At which order in the interaction does each density-matrix bound fail? Phosphorus pentafluoride (PF₅), (6e, 6o)

The model geometry is D3h, with these bond lengths in Å: P–F1, P–F4, P–F5 1.56; P–F2, P–F3 1.59. H is the Coulomb Hamiltonian of 6 electrons in the 6 active orbitals of a ¹A₁ CASSCF/cc-pVDZ solution, with 27 inner orbitals (12 a₁, 2 a₂, 6 b₁, 7 b₂) kept full. The orbitals listed are the canonical Hartree–Fock orbitals of this H. This finite model is defined by its integrals in double precision, and its lower bounds say nothing about the continuum.

Orbitals (C2v labels; main atomic weights):
1 (a₁): σ(P–F); F1/F4/F5 2p 69%, P 3s 17%
2 (a₁): σ(P–F1); F1 2p 51%, F4/F5 2p 26%
3 (b₁): σ(P–F4, P–F5); F4/F5 2p 77%, P 3p 15%
4 (a₁): σ*(P–F); P 3s 48%, F1/F4/F5 2p 20%, non-valence 17%
5 (a₁): σ*(P–F1); P 3p 43%, F1 2p 8%, non-valence 35%
6 (b₁): σ*(P–F4, P–F5); P 3p 43%, F4/F5 2p 12%, non-valence 35%

The determinant Φ with occupations |222000⟩ lies at −838.0490 hartree. E is H's lowest singlet eigenvalue, in millihartree (mEh) from there, and −E will be called the correlation energy. Now let F be Φ's Fock operator and H(λ) = F + λ(H − F), with integrals again in double precision. E(λ) is its lowest singlet eigenvalue minus ⟨Φ|H(λ)|Φ⟩. How do the lower bounds on E(λ)/λ² depend on λ?

Energy bounds are rounded outwards (lower ones down, upper ones up). The gaps and percentages that follow come from the printed numbers, and are rounded up where marked ≤.

⟨H⟩ is linear in the one- and two-electron density matrices (the moments), so its minimum under conditions that every state obeys is a lower bound, here certified in interval arithmetic. The minimizing moments are called the optimum. With annihilators a, occupations n = a†a and their total N, ⟨B†B⟩ ≥ 0 for any linear combination B of monomials aa (D), a†a† (Q) or a†a (G). For aaa (T1) or a†aa (T2), the three-electron terms cancel in ⟨B†B + BB†⟩ ≥ 0. The moments are spin-invariant, and obey the sum rules ⟨X(N − 6)⟩ = ⟨XS_z⟩ = 0 for X = 1 or a†a.

The orbital energies are −1024, −964, −964, 485, 865, 865 mEh. As λ → 0, E/λ² tends to the MP2 energy. In it, moving electrons i,j → a,b gives −c(x² + y² − xy)/Δ, with the repulsion integrals x = (i,a|j,b) and y = (i,b|j,a), the rise Δ in orbital energies, and c = 1, 2 or 4 orderings of the indices. The largest terms are:
1,3 → 4,6: (1,4|3,6) = 79 and (1,6|3,4) = 69, so −4×(79² + 69² − 79×69)/3338 = −6.7
1,2 → 4,5: (1,4|2,5) = −79 and (1,5|2,4) = −69, so −4×(79² + 69² − 79×69)/3338 = −6.7
2,2 → 5,5: (2,5|2,5) = 112, so −112²/3658 = −3.4
3,3 → 6,6: (3,6|3,6) = 112, so −112²/3658 = −3.4
2,3 → 4,6: (2,4|3,6) = 51 and (2,6|3,4) = 51, so −4×(51² + 51² − 51×51)/3278 = −3.2
2,2 → 4,4: (2,4|2,4) = 82, so −82²/2898 = −2.3
3,3 → 4,4: (3,4|3,4) = 82, so −82²/2898 = −2.3
From unrounded integrals, all terms add up to −41.81 (uncertified).

Bounds on E/λ², from above by the numerically exact full-CI state Ψ, with each gap as a share of that correlation energy. Pauli caps each spin orbital at one electron, and – was not solved.
λ | weight of Φ | upper | D+Pauli | DQ | DG | DQG | DQG+T1 | DQG+T1+T2
1/32 | 0.99999 | −42.2176 | −55119 (130459%) | −97.1 (130%) | −42.3292 (0.26%) | −42.3024 (0.20%) | −42.2248 (0.017%) | –
1/16 | 0.99995 | −42.6295 | −27664 (64794%) | −97.1 (128%) | −42.7417 (0.26%) | −42.7151 (0.20%) | −42.6368 (0.017%) | –
1/8 | 0.9998 | −43.4771 | −13937 (31956%) | −97.1 (123%) | −43.5908 (0.26%) | −43.5645 (0.20%) | −43.4846 (0.017%) | −43.4772 (≤ 0.00024%)
1/4 | 0.9991 | −45.2740 | −7077 (15531%) | −97.3 (115%) | −45.3923 (0.26%) | −45.3659 (0.20%) | −45.2823 (0.018%) | −45.2741 (≤ 0.00023%)
1/2 | 0.9957 | −49.3320 | −3653 (7305%) | −97.5 (98%) | −49.4652 (0.27%) | −49.4372 (0.21%) | −49.3442 (0.025%) | −49.3321 (≤ 0.00021%)
1 | 0.975 | −59.9139 | −1957 (3166%) | −98.3 (64%) | −60.1105 (0.33%) | −60.0709 (0.26%) | −59.9495 (0.059%) | −59.9146 (0.0012%)
2 | 0.762 | −99.2534 | −1152 (1061%) | −335 (238%) | −100.506 (1.3%) | −100.095 (0.85%) | −99.541 (0.29%) | −99.2734 (0.020%)
−1/2 | 0.9977 | −36.2406 | −3833 (10477%) | −108.1 (198%) | −36.3735 (0.37%) | −36.3241 (0.23%) | −36.2498 (0.025%) | −36.2407 (≤ 0.00028%)
−1 | 0.993 | −31.9616 | −2088 (6433%) | −149.7 (368%) | −32.1264 (0.52%) | −32.0669 (0.33%) | −31.9749 (0.042%) | −31.9618 (≤ 0.00063%)
seconds at λ = 1 | – | – | 0.03 | 0.04 | 0.06 | 0.08 | 0.1 | 0.6

If a gap in E goes as λᵖ, then doubling λ multiplies the gap in E/λ² by 2ᵖ⁻².
conditions | λ | p
D+Pauli | 1/32 to 1/16 | 2 + log₂(27621.3705/55076.7824) = 1.0
DQ | 1/32 to 1/16 | 2 + log₂(54.4705/54.8824) = 2.0
DG | 1/32 to 1/16 | 2 + log₂(0.1122/0.1116) = 2.0
DQG | 1/32 to 1/16 | 2 + log₂(0.0856/0.0848) = 2.0
DQG+T1 | 1/32 to 1/16 | 2 + log₂(0.0073/0.0072) = 2.0
To judge by these couplings: D+Pauli fails already at first order; DQ, DG, DQG and DQG+T1 get the second-order (MP2) term wrong; DQG+T1+T2 is too tight to measure.

An eigenvalue is the least value of a condition's mean square over B with coefficients of norm 1. These are uncertified, like the moments below (– if above −10⁻⁵).
λ | 1/8 | 1/4 | 1/2 | 1 | 2 | −1/2 | −1
G at the DQ optimum | −0.0028 | −0.011 | −0.044 | −0.16 | −2.0 | −0.024 | −0.13
T1 at the DQG optimum | – | – | −0.00004 | −0.00022 | −0.0057 | −0.00015 | −0.00045
T2 at the DQG optimum | – | −0.00002 | −0.00009 | −0.00044 | −0.014 | −0.00049 | −0.0017

At λ = 1/4, the DQ optimum violates G, for example on orbitals 4 [σ*(P–F)] and 5 [σ*(P–F1)]. Take B₁ = a†₅↑a₄↓ and B₂ = a†₄↑a₅↓.
rounded mean of | Ψ | DQ
B₁†B₁ = n₄↓(1−n₅↑) = n₄↓ − n₄↓n₅↑ | 0.0003 | −0.0001
B₂†B₂ = (1−n₄↑)n₅↓ = n₅↓ − n₄↑n₅↓ | 0.0002 | −0.0001
B₁†B₂ = a†₄↓a₅↑a†₄↑a₅↓ = −a†₄↑a†₄↓a₅↓a₅↑ | −0.0001 | −0.0004
The last column's −0.0001 for B₁ is already impossible, and the cross term makes it worse. For B = B₁ + B₂, ⟨B†B⟩ = −0.0001 − 0.0001 − 2×0.0004 = −0.0010, against 0.0003 in Ψ.

At λ = 2, the DQ optimum violates G, for example on orbitals 2 [σ(P–F1)], 3 [σ(P–F4, P–F5)], 5 [σ*(P–F1)] and 6 [σ*(P–F4, P–F5)]. Take B₁ = a†₂↑a₃↑ and B₂ = a†₅↓a₆↓.
rounded mean of | Ψ | DQ
B₁†B₁ = (1−n₂↑)n₃↑ = n₃↑ − n₂↑n₃↑ | 0.083 | −0.097
B₂†B₂ = (1−n₅↓)n₆↓ = n₆↓ − n₅↓n₆↓ | 0.067 | −0.097
B₁†B₂ = a†₃↑a₂↑a†₅↓a₆↓ = a†₃↑a†₅↓a₆↓a₂↑ | 0.011 | 0.557
The last column's −0.097 for B₁ is already impossible, and the cross term makes it worse. For B = B₁ − B₂, ⟨B†B⟩ = −0.097 − 0.097 − 2×0.557 = −1.308, against 0.128 in Ψ.

At λ = 2, the DQG optimum violates T1, for example on orbitals 1 [σ(P–F)], 2 [σ(P–F1)], 3 [σ(P–F4, P–F5)], 5 [σ*(P–F1)] and 6 [σ*(P–F4, P–F5)]. Take B₁ = a₅↑a₂↑a₁↑ and B₂ = a₆↑a₃↑a₁↑ (braces are anticommutators).
rounded mean of | Ψ | DQG
{B₁†, B₁} = n₁↑n₂↑n₅↑ + (1−n₁↑)(1−n₂↑)(1−n₅↑) = 1 − n₁↑ − n₂↑ − n₅↑ + n₁↑n₂↑ + n₁↑n₅↑ + n₂↑n₅↑ | 0.0113 | 0.0072
{B₂†, B₂} = n₁↑n₃↑n₆↑ + (1−n₁↑)(1−n₃↑)(1−n₆↑) | 0.0113 | 0.0072
{B₁†, B₂} = [n₁↑ + (1−n₁↑)]a†₂↑a†₅↑a₆↑a₃↑ = a†₂↑a†₅↑a₆↑a₃↑ | 0.0113 | 0.0104
In the last column the cross term's size exceeds the Cauchy–Schwarz limit √(0.0072×0.0072) = 0.0072. For B = B₁ − B₂, ⟨B†B + BB†⟩ = 0.0072 + 0.0072 − 2×0.0104 = −0.0064, against 0.0000 in Ψ.

At λ = 2, the DQG optimum violates T2, for example on orbitals 4 [σ*(P–F)], 5 [σ*(P–F1)] and 6 [σ*(P–F4, P–F5)]. Take B₁ = a†₆↓a₆↑a₅↑ and B₂ = a†₅↓a₅↑a₄↑.
rounded mean of | Ψ | DQG
{B₁†, B₁} = n₅↑n₆↑(1−n₆↓) + (1−n₅↑)(1−n₆↑)n₆↓ = n₆↓ + n₅↑n₆↑ − n₅↑n₆↓ − n₆↑n₆↓ | 0.0287 | 0.0298
{B₂†, B₂} = n₄↑n₅↑(1−n₅↓) + (1−n₄↑)(1−n₅↑)n₅↓ | 0.0099 | 0.0069
{B₁†, B₂} = −[n₅↑ + (1−n₅↑)]a†₅↓a†₆↑a₆↓a₄↑ = −a†₅↓a†₆↑a₆↓a₄↑ | −0.0162 | −0.0174
In the last column the cross term's size exceeds the Cauchy–Schwarz limit √(0.0298×0.0069) = 0.0143. For B = B₁ + 2B₂, ⟨B†B + BB†⟩ = 0.0298 + 4×0.0069 − 4×0.0174 = −0.0122, against 0.0035 in Ψ.

At λ = −1, the DG optimum violates Q, for example on orbitals 1 [σ(P–F)], 2 [σ(P–F1)], 3 [σ(P–F4, P–F5)], 4 [σ*(P–F)], 5 [σ*(P–F1)] and 6 [σ*(P–F4, P–F5)]. Take B₁ = a†₁↑a†₁↓, B₂ = a†₁↑a†₄↓, B₃ = a†₃↑a†₆↓ and B₄ = a†₂↑a†₅↓.
rounded mean of | Ψ | DG
B₁†B₁ = (1−n₁↑)(1−n₁↓) = 1 − n₁↑ − n₁↓ + n₁↑n₁↓ | 0.00080 | 0.00174
B₂†B₂ = (1−n₁↑)(1−n₄↓) = 1 − n₁↑ − n₄↓ + n₁↑n₄↓ | 0.00130 | 0.00137
B₃†B₃ = (1−n₃↑)(1−n₆↓) = 1 − n₃↑ − n₆↓ + n₃↑n₆↓ | 0.00143 | 0.00117
B₄†B₄ = (1−n₂↑)(1−n₅↓) = 1 − n₂↑ − n₅↓ + n₂↑n₅↓ | 0.00143 | 0.00117
B₁†B₂ = −(1 − n₁↑)a†₄↓a₁↓ | −0.00004 | 0.00017
B₁†B₃ = a₁↓a₁↑a†₃↑a†₆↓ = a†₃↑a†₆↓a₁↓a₁↑ | −0.00001 | 0.00072
B₁†B₄ = a₁↓a₁↑a†₂↑a†₅↓ = a†₂↑a†₅↓a₁↓a₁↑ | 0.00001 | −0.00072
B₂†B₃ = a₄↓a₁↑a†₃↑a†₆↓ = a†₃↑a†₆↓a₄↓a₁↑ | −0.00082 | −0.00078
B₂†B₄ = a₄↓a₁↑a†₂↑a†₅↓ = a†₂↑a†₅↓a₄↓a₁↑ | 0.00082 | 0.00078
B₃†B₄ = a₆↓a₃↑a†₂↑a†₅↓ = a†₂↑a†₅↓a₆↓a₃↑ | 0.00035 | 0.00014
For B = B₁ − B₂ − B₃ + B₄, the last column gives ⟨B†B⟩ = 0.00174 + 0.00137 + 0.00117 + 0.00117 − 2×0.00017 − 2×0.00072 − 2×0.00072 − 2×0.00078 − 2×0.00078 − 2×0.00014 = −0.00117, against 0.00110 in Ψ.

The DQ gap is 195 times the DG gap with repulsion (λ = 1), and 714 times it with attraction (λ = −1).